A waveguide of width 3 with one bulge

x | 0 | 2 | 3 | 7 | 9 | 11 | 17
ceiling | 3 | 4 | 2 | 1 | 2 | 0 | −2
floor | 0 | −2 | −3 | −4 | −3 | −4 | −5

Two hard walls run straight between these heights, and level beyond them. Bound the eigenvalues λₙ of −∇² below the continuum.

Bounds are rounded outwards (lower ones down, upper ones up), and all levels with the potential V are rounded down. Gaps and percentages come from the printed numbers.

The continuum's edge is π²/9 = 1.096623. A cross-section of width w costs at least V = π²/w², so the lowest level of −f″ + Vf is a lower bound. Trial states f(x) times the local transverse ground state instead see W = V + (π²(a² + ab + b²)/3 + (a − b)²/4)/w², where a and b are the floor's and ceiling's slopes. So every level of −f″ + Wf is an upper bound (Born–Huang).

x | w | a, b | Ww²
0 to 2 | 3 to 6 | −1, 1/2 | 5π²/4 + 9/16 = 12.90
2 to 3 | 6 to 5 | −1, −2 | 10π²/3 + 1/4 = 33.15
3 to 7 | 5 | −1/4, −1/4 | 17π²/16 = 10.49
7 to 9 | 5 | 1/2, 1/2 | 5π²/4 = 12.34
9 to 11 | 5 to 4 | −1/2, −1 | 19π²/12 + 1/16 = 15.69
11 to 17 | 4 to 3 | −1/6, −1/3 | 115π²/108 + 1/144 = 10.52

At the energy edge − κ², the solution that decays on the left starts with f′/f = κ. By Sturm, a level lies lower exactly if f has a node or ends with f′/f < −κ. In unit steps, integrate with each step's least V at κ = 0.82, and with its largest W at κ = 0.72. The integration carries unrounded values.

to x | w there | least V | f′/f | largest W | f′/f
1 | 9/2 | 0.487 | 0.489 | 1.433 | 0.889
2 | 6 | 0.274 | 0.218 | 0.637 | 0.506
3 | 5 | 0.274 | 0.049 | 1.326 | 0.788
4 | 5 | 0.395 | 0.018 | 0.419 | 0.338
5 | 5 | 0.395 | −0.011 | 0.419 | 0.126
6 | 5 | 0.395 | −0.041 | 0.419 | −0.037
7 | 5 | 0.395 | −0.074 | 0.419 | −0.213
8 | 5 | 0.395 | −0.112 | 0.493 | −0.385
9 | 5 | 0.395 | −0.160 | 0.493 | −0.782
10 | 9/2 | 0.395 | −0.226 | 0.775 | −2.244
11 | 4 | 0.487 | −0.211 | 0.981 | node
12 | 23/6 | 0.617 | −0.038 | 0.716 | –
13 | 11/3 | 0.672 | 0.198 | 0.782 | –
14 | 7/2 | 0.734 | 0.406 | 0.858 | –
15 | 10/3 | 0.806 | 0.548 | 0.946 | –
16 | 19/6 | 0.888 | 0.644 | 1.049 | –
17 | 3 | 0.984 | 0.724 | 1.168 | –

The first ends above −0.82 with no node, so no level is below 0.4242. The second has a node, so λ₁ ≤ 0.5783. These and finer steps give these levels, where with V only the first is a bound:

step | levels with V | with W
1 | 0.4294, 0.5693, 0.7821, 0.9678 | 0.5653, 0.8628, 1.0177
1/4 | 0.4434, 0.5978, 0.8124, 0.9964 | 0.5556, 0.8204, 0.9703, 1.096621
1/32 | 0.4477, 0.6075, 0.8226, 1.0058 | 0.5525, 0.8074, 0.9548, 1.08956

Cutting off a lead 1.5 widths down with a Robin wall of coefficient κ leaves a tail that costs at least its threshold minus κ². So λₙ is at least the smaller of that and the cut region's n-th level, which finite elements bound by Lehmann–Goerisch. The same functions, with tails that decay at the rate κ, give upper bounds. Binding is the edge minus the upper bound.

n | κ | lower | upper | binding/edge | gap/binding
1 | 0.7648 | 0.511543 | 0.511545 | 53.4% | 0.00034%
2 | 0.6013 | 0.734940 | 0.734946 | 33.0% | 0.0017%
3 | 0.4406 | 0.902396 | 0.902402 | 17.7% | 0.0031%
4 | 0.25 | 1.03408 | 1.03410 | 5.70% | 0.032%

Neumann cuts at x = 0 and 17 leave level 5 at or above 1.191, so exactly four levels lie below the edge. Of the binding energies of the first four, in steps of 1/32, V gives 111%, 135%, 141% and 145%, and W gives 93%, 80%, 73% and 11%.